Order of two Bloch levels at Γ in a hexagonal lattice with space group P6̄2c

A particle in the infinite continuum has H = −∇² + V, with

V = 0.2 C₁ − 0.2 C₂ − 0.2 C₃
C₁ = [sin x − sin y − sin(x − y)] sin z
C₂ = sin(2x − y) − sin(x − 2y) − sin(x + y)
C₃ = cos 2x + cos 2y + cos(2x − 2y)

The coordinates are the phases bᵢ·r of the cell's reciprocal basis, so ∇² = ∂x² + ∂x∂y + ∂y² + 1.5∂z², with energies in units of ħ²b₁²/2m. Reciprocal vectors G = (h, j, l) have integer entries, and |G|² = h² + hj + j² + 1.5l².

At Bloch vector k = (0, 0, 0), sector A is odd under (x, y, z) → (−x, −x + y, z + π) and (y, x, −z). Sector B is even under (−x, −x + y, z + π) and (x − y, −y, −z). Bound their lowest levels, E_A and E_B, and Δ = E_B − E_A.

Bounds are rounded outwards (lower ones down, upper ones up). Percentages, and bounds on Δ for this V, come from the printed numbers.

Term by term V ≥ −(0.2×3 + 0.2×3 + 0.2×3) = −1.8, and subdividing the cell proves V ≥ v = −0.831.

Sector A has symmetrized waves of kinetic energy 1, 1.5, 2.5, …, of which ten are needed.

function | kinetic energy t | mean square
f₁ = sin x − sin y − sin(x − y) | 1 | 3/2
f₂ = sin z | 1.5 | 1/2
f₃ = [cos x + cos y + cos(x − y)] sin z | 2.5 | 3/4
f₄ = [sin(2x − y) − sin(x − 2y) − sin(x + y)] sin z | 4.5 | 3/4
f₅ = [cos(2x − y) + cos(x − 2y) + cos(x + y)] sin z | 4.5 | 3/4
f₆ = [cos 2x + cos 2y + cos(2x − 2y)] sin z | 5.5 | 3/4
f₇ = cos(3x − 2y) − cos(3x − y) − cos(2x − 3y) + cos(2x + y) + cos(x − 3y) − cos(x + 2y) | 7 | 3
f₈ = sin(3x − 2y) − sin(3x − y) + sin(2x − 3y) − sin(2x + y) − sin(x − 3y) + sin(x + 2y) | 7 | 3
f₉ = [sin x − sin y − sin(x − y)] cos 2z | 7 | 3/4
f₁₀ = sin 3x − sin 3y − sin(3x − 3y) | 9 | 3/2

C₁f₁ = (3/2) f₂ − f₃ + f₅ − (1/2) f₆
C₂f₁ = (1/2) f₇
C₃f₁ = −(1/2) f₁ + (1/2) f₈ + (1/2) f₁₀
Vf₁ = 0.1 f₁ + 0.3 f₂ − 0.2 f₃ + 0.2 f₅ − 0.1 f₆ − 0.1 f₇ − 0.1 f₈ − 0.1 f₁₀
C₁f₂ = (1/2) f₁ − (1/2) f₉
C₂f₂ = f₄
C₃f₂ = f₆
Vf₂ = 0.1 f₁ − 0.2 f₄ − 0.2 f₆ − 0.1 f₉

So f₁ has energy θ = 1 + 0.1 = 1.1, and squared couplings (after normalization) w₂ = 0.3²/3 = 0.03, w₃ = 0.2²/2 = 0.02, w₅ = 0.2²/2 = 0.02, w₆ = 0.1²/2 = 0.005, w₇ = 0.1²×2 = 0.02, w₈ = 0.1²×2 = 0.02 and w₁₀ = 0.1² = 0.01. Orthogonal to f₁ and f₂, H ≥ t + v ≥ 2.5 − 0.831 = 1.669. So E = 0.991 is a lower bound if the Schur complement of H − E on f₁ and f₂ is nonnegative. Each other function lowers that by at most the product of its couplings over t + v − E, which leaves 3/2 × [[a, b], [b, c]], with
a = 0.109 − 0.02/0.678 − 0.02/2.678 − 0.005/3.678 − 0.04/5.178 − 0.01/7.178 ≥ 0.0615
c = 509/3000 − 0.02/2.678 − 0.02/3.678 − 0.005/5.178 ≥ 0.1557
|b| = |0.1 − 0.01/3.678| ≤ 0.0973
As a > 0 and ac ≥ b², E_A ≥ 0.991. From above, f₁ + u f₂ has energy (1.1 + 0.2 u + 0.5 u²)/(1 + (1/3) u²), and u = −0.65 gives E_A ≤ 1.036.

Sector B starts at t = 0, 1, 2.5, …, of which ten are needed.

function | t | mean square
g₁ = 1 | 0 | 1
g₂ = [sin x − sin y − sin(x − y)] sin z | 2.5 | 3/4
g₃ = cos(2x − y) + cos(x − 2y) + cos(x + y) | 3 | 3/2
g₄ = sin(2x − y) − sin(x − 2y) − sin(x + y) | 3 | 3/2
g₅ = cos 2x + cos 2y + cos(2x − 2y) | 4 | 3/2
g₆ = sin(3x − 2y) + sin(3x − y) − sin(2x − 3y) − sin(2x + y) − sin(x − 3y) − sin(x + 2y) | 7 | 3
g₇ = [cos(3x − 2y) − cos(3x − y) − cos(2x − 3y) + cos(2x + y) + cos(x − 3y) − cos(x + 2y)] sin z | 8.5 | 3/2
g₈ = cos 3x + cos 3y + cos(3x − 3y) | 9 | 3/2
g₉ = cos(4x − 2y) + cos(2x − 4y) + cos(2x + 2y) | 12 | 3/2
g₁₀ = sin(4x − 3y) + sin(4x − y) − sin(3x − 4y) − sin(3x + y) − sin(x − 4y) − sin(x + 3y) | 13 | 3

C₁g₁ = g₂
C₂g₁ = g₄
C₃g₁ = g₅
Vg₁ = 0.2 g₂ − 0.2 g₄ − 0.2 g₅
C₁g₄ = (1/2) g₇
C₂g₄ = (3/2) g₁ − g₃ + g₈ − (1/2) g₉
C₃g₄ = −(1/2) g₆ + (1/2) g₁₀
Vg₄ = −0.3 g₁ + 0.2 g₃ + 0.1 g₆ + 0.1 g₇ − 0.2 g₈ + 0.1 g₉ − 0.1 g₁₀

Here θ = 0, and w₂ = 0.2²×(3/4) = 0.03, w₄ = 0.2²×(3/2) = 0.06 and w₅ = 0.2²×(3/2) = 0.06. Keeping g₁ and g₄, with E = −0.0559 below 1 − 0.831:
a = 0.0559 − 0.03/1.7249 − 0.06/3.2249 ≥ 0.0199
c = 4.58385 − 0.06/2.2249 − 0.03/6.2249 − 0.015/7.7249 − 0.06/8.2249 − 0.015/11.2249 − 0.03/12.2249 ≥ 4.53903
b = −0.3
As a > 0 and ac ≥ b², E_B ≥ −0.0559. From above, g₁ + u g₄ has energy (−0.6 u + 4.5 u²)/(1 + 1.5 u²), and u = 0.066 gives E_B ≤ −0.0198.

So far −1.0919 ≤ Δ ≤ −1.0108, which already puts B lower. Now let P project on a sector's n functions of least kinetic energy, listed above or not. Ritz's upper bound ignores the rest. Schur's lower bound keeps the couplings to them, but lowers V to −0.831 among them. Aronszajn's lowers W = V + 0.831 ≥ 0 to WP(PWP)⁻¹PW, and also bounds the second level, which Temple's inequality needs.

sector | n | Ritz (upper) | Schur | Aronszajn | Temple | (upper − best lower)/splitting | time
A | 1 | 1.10 | 0.60 | 0.63 | −8.39 | 45% | 6 ms
A | 3 | 1.023 | 1.006 | 1.006 | 0.886 | 1.6% | 6 ms
A | 7 | 1.0171 | 1.0085 | 1.0086 | 0.9246 | 0.81% | 6 ms
A | 19 | 1.009483 | 1.009471 | 1.009471 | 1.009176 | 0.0011% | 7 ms
B | 1 | 0.000 | −0.063 | −0.059 | −0.888 | 5.6% | 8 ms
B | 3 | −0.011 | −0.057 | −0.055 | −0.148 | 4.2% | 10 ms
B | 7 | −0.04617 | −0.04642 | −0.04641 | −0.04833 | 0.023% | 10 ms
B | 16 | −0.046345 | −0.046397 | −0.046396 | −0.047003 | 0.0048% | 9 ms
B | 37 | −0.04639341 | −0.04639346 | −0.04639346 | −0.04639444 | 4.7×10⁻⁶% | 8 ms

Hence −1.05587646 ≤ Δ ≤ −1.05586441, and B is lower. Among all the levels at this k (uncertified), E_A is band 5 and E_B is band 1.

First-order perturbation theory gives Δ = −1.1. Second order gives 1.1 − 0.03/0.5 − 0.02/1.5 − 0.02/3.5 − 0.005/4.5 − 0.04/6 − 0.01/8 ≈ 1.01192 for A, which is provably too high, by about 0.23% of |Δ|. For B it gives 0 − 0.03/2.5 − 0.06/3 − 0.06/4 ≈ −0.04700, which is provably too low, by about 0.057% of |Δ|.

With λV in place of V, the two unrounded second-order sums predict Δ ≈ −1 − 0.1 λ + 0.04108 λ².

λ | predicted | certified Δ
−1 | −0.859 | [−0.872, −0.871]
0.25 | −1.02 | [−1.03, −1.02]
0.5 | −1.04 | [−1.04, −1.03]
1 | −1.06 | [−1.06, −1.05]
2 | −1.04 | [−1.06, −1.05]
4 | −0.743 | [−1.05, −1.04]